Choosing N-representability conditions beyond P, Q and G: 8 electrons in 8 orbitals of the triplet F[SiH]

The triplet FHSi (SMILES F[SiH]). Bond lengths in Å: F–Si 1.64; Si–H 1.44. We keep 8 electrons in 8 localized ROHF/cc-pVDZ orbitals of the triplet, and freeze the other 16. Filled in the mean field: 1 = σ(F–Si), 2 = p(F), 3 = σ(Si–H). Half filled: 4 = sp(Si), 5 = p(Si). Empty: 6 = σ*(F–Si), 7 = σ*(Si–H), 8 = outer hybrid(Si). Outer orbitals lie beyond the valence shells.

H = Σ h_pq E_pq + ½ Σ (pq|rs)(E_pq E_rs − δ_qr E_ps), where E_pq = a_p†a_q + b_p†b_q, and a and b annihilate up and down electrons. Our bounds are for this finite model, defined by these rounded integrals, with h_pq = h_qp, (pq|rs) = (qp|rs) = (rs|pq) and all others zero. Repulsion integrals under 15 were replaced by their mean field. All energies are in millihartree.
h11 = −4684, h22 = −3913, h33 = −2825, h44 = −2494, h55 = −2373, h66 = −2674, h77 = −2226, h88 = −1815, h13 = −90, h14 = 204, h16 = −367, h17 = 38, h25 = 223, h28 = 124, h34 = 1, h36 = 173, h37 = −152, h46 = 216, h47 = −14, h58 = 155, h67 = 139
(11|11) = 939, (11|22) = 760, (11|33) = 273, (11|44) = 310, (11|55) = 309, (11|66) = 494, (11|77) = 314, (11|88) = 285, (22|22) = 845, (22|33) = 233, (22|44) = 264, (22|55) = 275, (22|66) = 421, (22|77) = 270, (22|88) = 253, (33|33) = 564, (33|44) = 326, (33|55) = 330, (33|66) = 316, (33|77) = 478, (33|88) = 301, (44|44) = 431, (44|55) = 354, (44|66) = 332, (44|77) = 334, (44|88) = 338, (55|55) = 367, (55|66) = 322, (55|77) = 322, (55|88) = 330, (66|66) = 385, (66|77) = 322, (66|88) = 297, (77|77) = 452, (77|88) = 297, (88|88) = 317
(12|12) = 90, (14|14) = 17, (16|16) = 95, (25|25) = 22, (26|26) = 18, (34|34) = 45, (35|35) = 35, (36|36) = 26, (37|37) = 96, (45|45) = 57, (46|46) = 35, (47|47) = 48, (48|48) = 41, (56|56) = 20, (57|57) = 21, (58|58) = 59, (67|67) = 25
(11|14) = −80, (11|16) = 168, (11|17) = −32, (11|25) = −68, (11|28) = −40, (11|36) = −48, (11|37) = 38, (11|46) = −80, (11|47) = −24, (11|58) = −26, (11|67) = −42, (22|14) = −67, (22|16) = 153, (22|17) = −27, (22|25) = −97, (22|28) = −44, (22|36) = −39, (22|37) = 28, (22|46) = −66, (22|47) = −20, (22|67) = −37, (33|16) = −24, (33|17) = 24, (33|34) = −67, (33|37) = −44, (33|46) = 22, (33|47) = 77, (33|58) = −26, (44|16) = −19, (44|34) = 39, (44|37) = 18, (44|47) = −26, (44|58) = −94, (44|67) = 19, (55|16) = −19, (55|34) = 27, (55|37) = 41, (55|58) = −66, (66|14) = −17, (66|16) = 30, (66|28) = −17, (66|34) = 17, (66|37) = 39, (66|46) = −20, (66|58) = −46, (77|16) = −17, (77|17) = 17, (77|34) = −46, (77|37) = −46, (77|47) = 51, (77|58) = −35, (88|16) = −19, (88|34) = 23, (88|37) = 27, (88|58) = −57
(12|26) = 20, (12|56) = −18, (14|16) = −35, (16|25) = −34, (34|37) = 44, (34|47) = −30, (34|58) = −28, (35|45) = 31, (35|48) = −23, (35|57) = 22, (36|46) = 17, (36|67) = 18, (37|47) = −32, (37|58) = −18, (45|48) = −42

How cheaply can we bound the energy E of the lowest triplet to within 0.7? The variational 2-RDM (two-electron reduced density matrix) lower bound, or bootstrap, is a semidefinite program. Its unknowns are the one- and two-body moments (expectation values), and it minimizes ⟨H⟩ under conditions that the true state meets. The moments that it finds, the minimizer, need not be those of any state. They can be taken real, and averaged over spin rotations and the changes of orbitals' signs that leave H unchanged. For an open shell, averaging over rotations makes the program smaller but the bound weaker. We start with the sum rules ⟨N⟩ = 8, ⟨E_pq N⟩ = 8⟨E_pq⟩ and ⟨S²⟩ = 2, and with ⟨O†O⟩ ≥ 0 for every O that removes two electrons (the P condition), adds two (Q) or moves one (G). At each step we try further conditions, going on to larger ones, up to a limit, if none gains much. We shortlist them by their results, and from that list keep the cheapest that meets the target, or else the cheapest that gains at least three quarters as much as the best.

For orbital 1, say, α1 = a1†a1, β1 = b1†b1, α1′ = 1 − α1, n1 = E11, m1 = 2 − n1, q1 = n1 − 1, S1 is its spin, and s1 and d1 project on single and double occupation. A configuration lists the number of electrons in each orbital. The upper bound comes from a truncated configuration-interaction (CI) trial state, here CISD (up to two electrons moved from 22211000), at −16694.48. Its main configurations, with their weights rounded down, are 22211000 98.0%, 22011020 0.51%, 22111010 0.32%, 22021010 0.20%, 02211200 0.15%, 22120001 0.13%. We build several such states with the help of full CI, which is affordable here, and pick one with a small error. Full CI also guides the search, by showing how much is left to gain. Numbers are computed in floating point unless they are called proved. Proved bounds are rounded outwards. Unproved energies and gains can be off by 1 in their last digit, as we round them so that they add up. Working uses the printed numbers, an expectation value given without working uses the unrounded moments, and a 0 may be a small number rounded.

Step 1. P, Q and G give −16702.47, which leaves a gap of 7.99. We show a few of the moments, rounded, in units of 10⁻⁴. We mostly pick ones that differ a lot from the trial state's, or that a test below depends on.
moment | meaning | trial state | minimizer
d6 | σ*(F–Si) doubly occupied | 23 | 64
q4 | excess electrons in sp(Si) | 23 | 167
q5 | excess electrons in p(Si) | 8 | −144
m1q4 | holes in σ(F–Si) times excess electrons in sp(Si) | 8 | −23
S4·S6 | spin correlation of sp(Si) and σ*(F–Si) | 0 | 19
S5·S6 | spin correlation of p(Si) and σ*(F–Si) | 1 | 22
E73² | a pair from σ(Si–H) to σ*(Si–H) | −1416 | −1703
Against the trial state, the minimizer changes the terms of H that move no electrons by +14.1. Among the others, it saves most on moving a pair from σ(Si–H) to σ*(Si–H) (−2.8), then an electron from σ(Si–H) to σ*(Si–H) (−2.3), then two electrons from σ(F–Si) and p(F) to p(Si) and σ*(F–Si) (−1.9).

To find the numbered tests, we scan thousands of simple inequalities at the minimizer, and pick a few that it breaks, favouring short ones with a large estimated gain.

(1) The spin of sp(Si) can couple to σ*(F–Si) only while that holds one electron, and S4·S6 is −¾ in a singlet and ¼ in a triplet. So S4·S6 ≤ ¼ s6.
⟨¼ s6 − S4·S6⟩ = ¼(20) − 19 = −14, which is impossible. The trial state gives 3.3.

(2) An orbital that is empty or doubly occupied acts as a spin ½ (Anderson's pseudospin), which adding a pair flips. W = ¼[(n1 − 1)(n4 − 1) + (E14² + E41²)] is a product of the pseudospins of σ(F–Si) and sp(Si). It is ¼ or −¾ if neither is singly occupied, and otherwise 0. So W ≤ ¼(1 − s4).
⟨¼(1 − s4) − W⟩ = ⟨¼ − ¼ q4 − ¼ s4 + ¼ m1q4 − ½ E41²⟩ = 2500 − ¼(167) − ¼(9828) + ¼(−23) − ½(2) = −5.5, which is impossible. The trial state gives 11.5.

(3) X = β1′ + β5 + α6 − α1′ − β6 takes integer values, so X(X − 1) ≥ 0.
⟨½X(X − 1)⟩ = ⟨α1′ + β6 − α1′β1′ − α1′β5 + β1′β5 − α1′α6 + β1′α6 + α1′β6 − β1′β6 + β5α6 − β5β6 − α6β6⟩ = 47 + 73 − 33 − 30 + 19 − 43 + 34 + 34 − 43 + 26 − 40 − 64 = −20, which is impossible. The trial state gives 2.4.

Erdahl's T1 condition is ⟨O†O + OO†⟩ ≥ 0 for any sum O of products of three annihilators. The three-body terms cancel. T2 is like T1, but for products of a creator followed by two annihilators. T2′ extends T2 by letting each of its two squares add its own single annihilators, on any of the same orbitals, to O. Braces limit O to some orbitals. Three sets in braces give the orbitals for each of O's three factors. Doublet or quartet limits O to that spin. We can ask that a few orbitals have a positive reduced density matrix, with only the electron numbers and spins that the other orbitals can complete. Its higher moments are new unknowns, shared with any other condition on those orbitals.
A condition's cost is its number of Lagrange multipliers: one for an equation or inequality, and r(r + 1)/2 for each spin block with r rows, which makes 6304 for P, Q and G. Its least eigenvalue is that of its matrix at the current minimizer, in the moments' units, with a row for each distinct product of operators. Its gain is the rise in the bound when we add it and solve again. A density matrix has a row for each allowed state. Higher moments are chosen to make the least eigenvalue as large as possible, even where kept conditions share them.
To search for good orbitals for a type of condition, we estimate the gains of many choices, solve with up to three of the most promising, and list the best. Other candidates may just take the orbitals of a numbered test. In all we solve with 15 conditions, and list 10.
condition | cost | least eigenvalue | gain
(3) alone | 1 | – | 0.15
density matrix of {4,6} | 15 | −7.5 | 0.13
density matrix of {1,4} | 15 | −5.0 | 0.07
T1 on {3,4,7} | 37 | −41 | 0.36
(2) for every choice of orbitals | 56 | – | 0.03
density matrix of {3,4,7} | 105 | −4.7 | 0.96
T2′ on {3}†{4,7}{3,4,7} | 111 | −39 | 0.22
(3) for every choice of orbitals | 168 | – | 0.18
quartet T2 on {3,4,5,7} | 300 | −21 | 0.30
T1 on {4,7}{1,3,4}{3,6,7} | 396 | −59 | 1.06
We keep the density matrix of {3,4,7}, and the gap falls to 7.03.

Step 2.
moment | meaning | trial state | minimizer
d6 | σ*(F–Si) doubly occupied | 23 | 55
q4 | excess electrons in sp(Si) | 23 | 110
q5 | excess electrons in p(Si) | 8 | −91
S5·S6 | spin correlation of p(Si) and σ*(F–Si) | 1 | 19
E73² | a pair from σ(Si–H) to σ*(Si–H) | −1416 | −1628

(4) This tests the spins and occupations of σ(F–Si), p(Si) and σ*(F–Si) with the T2 operators u = b6†b5a6, v = b1†a1b5 and w = b6†b2a6, writing (u,v) for ⟨u†v + vu†⟩.
(u,u) = ⟨β5α6β6′ + β5′α6′β6⟩ = ⟨β6 + β5α6 − β5β6 − α6β6⟩ = 66 + 24 − 36 − 55 = −1, which is already impossible
(v,v) = ⟨α1β1′β5 + α1′β1β5′⟩ = ⟨α1′ − α1′β1′ − α1′β5 + β1′β5⟩ = 46 − 32 − 29 + 19 = 4
(w,w) = ⟨β2α6β6′ + β2′α6′β6⟩ = ⟨α6 − β2′α6 + β2′β6 − α6β6⟩ = 66 − 18 + 18 − 55 = 11
(u,v) = ⟨a1†b6†b1a6⟩ = 9
(u,w) = ⟨b5†b2α6 − b5†b2β6⟩ = −5 − (−7) = 2
(v,w) = 0
For O = 7u − 5v − w, (O,O) = 49(−1) + 25(4) + 11 − 70(9) − 14(2) + 10(0) = −596, which is impossible. The trial state gives 117. Mixing in 596/713 ≈ 84% of the trial state would repair it, so alone it can close at most that much of the gap.

(5) W = S1·S6 − 3 S5·S6 vanishes unless σ*(F–Si) has an unpaired electron. If only orbital 1 has one too, W ≥ −¾, and if only 5 has, W ≥ −¾. If both have, W is −½ in the quartet and ½ ± ½√13 in the doublets. So, rounding down, W ≥ −(11/8) s6.
⟨(11/8) s6 + S1·S6 − 3 S5·S6⟩ = (11/8)(21) + (−14) − 3(19) ≈ −42, which is impossible. The trial state gives 8.6. So alone it can close at most 42/50.6 ≈ 83% of the gap.

We solve with 28 conditions, and list 12. From a long list like this one we also drop some at random, but never the best of all.
condition | cost | least eigenvalue | gain
(5) alone | 1 | – | 0.06
(4) alone | 1 | – | 0.10
quartet T2 on {1,3,6} | 45 | −7.1 | 0.03
density matrix of {4,6,7} | 105 | −3.0 | 0.42
(5) for every choice of orbitals | 336 | – | 0.15
T2′ on {4,5,7,8}†{3}{3,4,5,8} | 819 | −18 | 0.66
quartet T2 on {1,3,6,7}†{1,3,6,7}{3,4,6,7} | 820 | −21 | 0.33
T1 on {3,4,5,7,8} | 875 | −49 | 0.99
density matrix of {3,4,5,7} | 943 | −2.2 | 1.08
T2 on {3,6,7}†{5,6,7}{3,4,6,7} | 2208 | −45 | 0.83
T1 on {3,4,5,6,7,8} | 2695 | −52 | 2.08
T1 on {4,6,7,8}{1,3,4,5,6,7}{1,3,4,5,6,8} | 6055 | −53 | 2.76
We keep T1 on {3,4,5,6,7,8}, and the gap falls to 4.95.

Step 3.
moment | meaning | trial state | minimizer
q4 | excess electrons in sp(Si) | 23 | 79
q5 | excess electrons in p(Si) | 8 | −44
S1·S5 | spin correlation of σ(F–Si) and p(Si) | 1 | 13
S5·S6 | spin correlation of p(Si) and σ*(F–Si) | 1 | 19
E61E52 | electrons from σ(F–Si) to σ*(F–Si) and from p(F) to p(Si) | 398 | 624

(6) The spin of p(Si) can couple to σ(F–Si) only while that holds one electron. So S1·S5 ≤ ¼ s1.
⟨¼ s1 − S1·S5⟩ = ¼(26) − 13 = −6.5, which is impossible. The trial state gives 2.4. So alone it can close at most 6.5/8.9 ≈ 73% of the gap.

(7) While σ*(F–Si) holds one electron, the other orbitals have spin ½ or 3/2, to make 1 in all. Then S6·S = ½(S² + S6² − (S − S6)²) is 1 or −½. So S6·S ≤ s6.
⟨S6·S⟩ = ⟨¾ s6 + S1·S6 + S2·S6 + S3·S6 + S4·S6 + S5·S6 + S6·S7 + S6·S8⟩ = ¾(22) + (−12) + 0 + 0 + 12 + 19 + 11 + 3 = 49.5
⟨s6 − S6·S⟩ = 22 − 49.5 = −27.5, which is impossible. The trial state gives 9.6. So alone it can close at most 27.5/37.1 ≈ 74% of the gap.

Three-positivity is ⟨O†O⟩ ≥ 0 for every O with terms of degree one and three, with the three-body moments as new unknowns.
We solve with 14 conditions, and list 10.
condition | cost | least eigenvalue | gain
(7) alone | 1 | – | 0.11
(6) alone | 1 | – | 0.03
(7) for every choice of orbitals | 8 | – | 0.19
density matrix of {3,4,5,7} | 943 | −0.66 | 0.75
T1 on {1,2,5,7}{1,4,5,6,7}{1,2,3,5,6,7} | 5155 | −21 | 0.81
three-positivity on {3,4,5,7} | 5732 | −19 | 0.66
T1 on {4,6,7,8}{1,3,4,5,6,7}{1,3,4,5,6,8} | 6055 | −24 | 0.73
T1 on {1,2,3,4,5,6,7} | 6958 | −24 | 1.06
T2′ on {3,4,5,7,8} | 10455 | −45 | 1.56
T2 on {1,3,4,5,6,7}†{1,5,6}{1,3,4,5,7} | 14874 | −29 | 1.18
We keep T2′ on {3,4,5,7,8}, and the gap falls to 3.39.

Step 4.
moment | meaning | trial state | minimizer
d6 | σ*(F–Si) doubly occupied | 23 | 44
q4 | excess electrons in sp(Si) | 23 | 101
q5 | excess electrons in p(Si) | 8 | −68
S5·S6 | spin correlation of p(Si) and σ*(F–Si) | 1 | 17
E61E52 | electrons from σ(F–Si) to σ*(F–Si) and from p(F) to p(Si) | 398 | 603
Against the trial state, the minimizer changes the terms of H that move no electrons by +7.8. Among the others, it saves most on moving two electrons from σ(F–Si) and p(F) to p(Si) and σ*(F–Si) (−1.4), then a pair from σ(F–Si) to σ*(F–Si) (−1.0), then an electron from σ(F–Si) to σ*(F–Si) (−0.8).

(8) This tests the spins and occupations of σ(F–Si), p(Si) and σ*(F–Si) with the T2 operators u = b6†b5a6, v = b1†a1b5 and w = b7†b5a7.
(u,u) = ⟨β5α6β6′ + β5′α6′β6⟩ = ⟨β6 + β5α6 − β5β6 − α6β6⟩ = 54 + 16 − 28 − 44 = −2, which is already impossible
(v,v) = ⟨α1β1′β5 + α1′β1β5′⟩ = ⟨α1′ − α1′β1′ − α1′β5 + β1′β5⟩ = 41 − 29 − 19 + 13 = 6
(w,w) = ⟨β5α7β7′ + β5′α7′β7⟩ = ⟨β7 + β5α7 − β5β7 − α7β7⟩ = 104 + 49 − 55 − 66 = 32
(u,v) = ⟨a1†b6†b1a6⟩ = 7
(u,w) = ⟨−a6†b7†b6a7⟩ = 8
(v,w) = ⟨a1†b7†b1a7⟩ = 2
For O = 5u − 3v − w, (O,O) = 25(−2) + 9(6) + 32 − 30(7) − 10(8) + 6(2) = −242, which is impossible. The trial state gives 86. So alone it can close at most 242/328 ≈ 74% of the gap.

(9) W = S1·S6 − S5·S6 vanishes unless σ*(F–Si) has an unpaired electron. If only orbital 1 has one too, W ≥ −¾, and if only 5 has, W ≥ −¼. If both have, W is 0 in the quartet and ±½√3 in the doublets. So, rounding down, W ≥ −⅞ s6.
⟨⅞ s6 + S1·S6 − S5·S6⟩ = ⅞(19) + (−11) − 17 ≈ −11.4, which is impossible. The trial state gives 3.7. So alone it can close at most 11.4/15.1 ≈ 75% of the gap.

We solve with 10 conditions, and list 7.
condition | cost | least eigenvalue | gain
(8) alone | 1 | – | 0.08
(9) alone | 1 | – | 0.05
T2 on {1,5,6,7} | 2380 | −19 | 0.18
T1 on {1,3,4,5,6,7} | 2695 | −23 | 0.64
quartet T2 on {1,3,4,5,6,7} | 4095 | −15 | 0.23
T1 on {1,3,6}{1,2,3,5,7}{2,3,4,5,6,7} | 4412 | −19 | 0.67
T2 on {1,3,4,5,6,7}†{1,5,6}{1,3,4,5,7} | 14874 | −24 | 0.85
We keep T1 on {1,3,4,5,6,7}, and the gap falls to 2.75.

Step 5.
moment | meaning | trial state | minimizer
d6 | σ*(F–Si) doubly occupied | 23 | 43
q4 | excess electrons in sp(Si) | 23 | 102
q5 | excess electrons in p(Si) | 8 | −66
S5·S6 | spin correlation of p(Si) and σ*(F–Si) | 1 | 11
E61E52 | electrons from σ(F–Si) to σ*(F–Si) and from p(F) to p(Si) | 398 | 576

(10) This tests the spins and occupations of σ(F–Si), p(Si) and σ*(F–Si) with the T2 operators u = b6†b5a6, v = b1†a1b5, w = b6†b2a6 and x = a2†a3a6.
(u,u) = ⟨β5α6β6′ + β5′α6′β6⟩ = ⟨β6 + β5α6 − β5β6 − α6β6⟩ = 3
(v,v) = ⟨α1β1′β5 + α1′β1β5′⟩ = ⟨α1′ − α1′β1′ − α1′β5 + β1′β5⟩ = 7
(w,w) = ⟨β2α6β6′ + β2′α6′β6⟩ = ⟨α6 − β2′α6 + β2′β6 − α6β6⟩ = 9
(x,x) = ⟨α2′α3α6 + α2α3′α6′⟩ = ⟨α3′ − α2′α3′ + α2′α6 − α3′α6⟩ = 104
(u,v) = ⟨a1†b6†b1a6⟩ = 8
(u,w) = ⟨b5†b2α6 − b5†b2β6⟩ = 2
(u,x) = ⟨a3†b6†b5a2⟩ = −10
(v,w) = 0
(v,x) = 0
(w,x) = ⟨a3†b6†b2a2⟩ = 0
For O = 10u − 7v − 2w + x, (O,O) = 100(3) + 49(7) + 4(9) + 104 − 140(8) − 40(2) + 20(−10) + 28(0) − 14(0) − 4(0) = −617, which is impossible. The trial state gives 359.

We solve with 8 conditions, and list 6.
condition | cost | least eigenvalue | gain
(10) with any coefficients | 10 | −3.8 | 0.03
density matrix of {1,2,5,6} | 943 | −0.39 | 0.26
T1 on {1,2,3,4,5,6,7} | 6958 | −14 | 0.35
T2 on {1,3,4,5,6,7}†{1,5,6}{1,3,4,5,7} | 14874 | −11 | 0.37
all of T1 | 15792 | −15 | 0.53
T2′ on {1,2,3,4,5,6}†{1,3,4,6}{2,3,4,5,6,7} | 36762 | −29 | 1.15
We keep T2′ on {1,2,3,4,5,6}†{1,3,4,6}{2,3,4,5,6,7}, and the gap falls to 1.60.

Step 6.
moment | meaning | trial state | minimizer
q4 | excess electrons in sp(Si) | 23 | 61
q5 | excess electrons in p(Si) | 8 | −36
s5 | p(Si) singly occupied | 9955 | 9923
E61 | an electron from σ(F–Si) to σ*(F–Si) | −115 | −117
E61E52 | electrons from σ(F–Si) to σ*(F–Si) and from p(F) to p(Si) | 398 | 503

We solve with 6 conditions, and list 5.
condition | cost | least eigenvalue | gain
density matrix of {2,5,6,8} | 943 | −0.10 | 0.03
density matrices of {1,5,6,8} and {2,5,6,8} | 1886 | −0.15 | 0.08
all of T1 | 15792 | −12 | 0.23
three-positivity on {2,3,4,5,7} | 21330 | −5.6 | 0.15
quartet T2 | 25200 | −1.1 | 0.00
We keep all of T1, and the gap falls to 1.37.

In one more step we solve with 3 conditions, but the one that we would keep narrows the gap by only 7%. We stop without it.

These six additions cost 68504, and fall short of the target. Leaving out each addition in turn would lose 0.01, 0.00, 1.07, 0.00, 0.85 and 0.23. For comparison, P, Q and G would leave 3.52 with all of T1 at a cost of 15792, or 0.69 with all of T2′ at a cost of 164856.

For the member of the multiplet with Sz = S, which S₊ annihilates, instead of the average over rotations, P, Q and G alone would cost 18200 and leave an energy gap of 2.41.

For the conditions that we kept, the Lagrange multipliers write H as a constant plus terms with nonnegative expectation values (a sum-of-squares certificate, too long to print). Rounding them and the trial state, checking in exact arithmetic and rounding the result outwards proves −16695.86 ≤ E ≤ −16694.48.
Evaluating the certificate in the trial state shows where the remaining gap is, rounded so as to add up: 0.03 in P, 0.13 in Q, 0.18 in G, 0.02 in the density matrix of {3,4,7}, 0.30 in T2′ on {3,4,5,7,8}, 0.41 in T2′ on {1,2,3,4,5,6}†{1,3,4,6}{2,3,4,5,6,7} and 0.30 in all of T1. The other conditions have under 0.01 each. Full CI gives −16694.79, so 0.31 of the gap is the trial state's own error.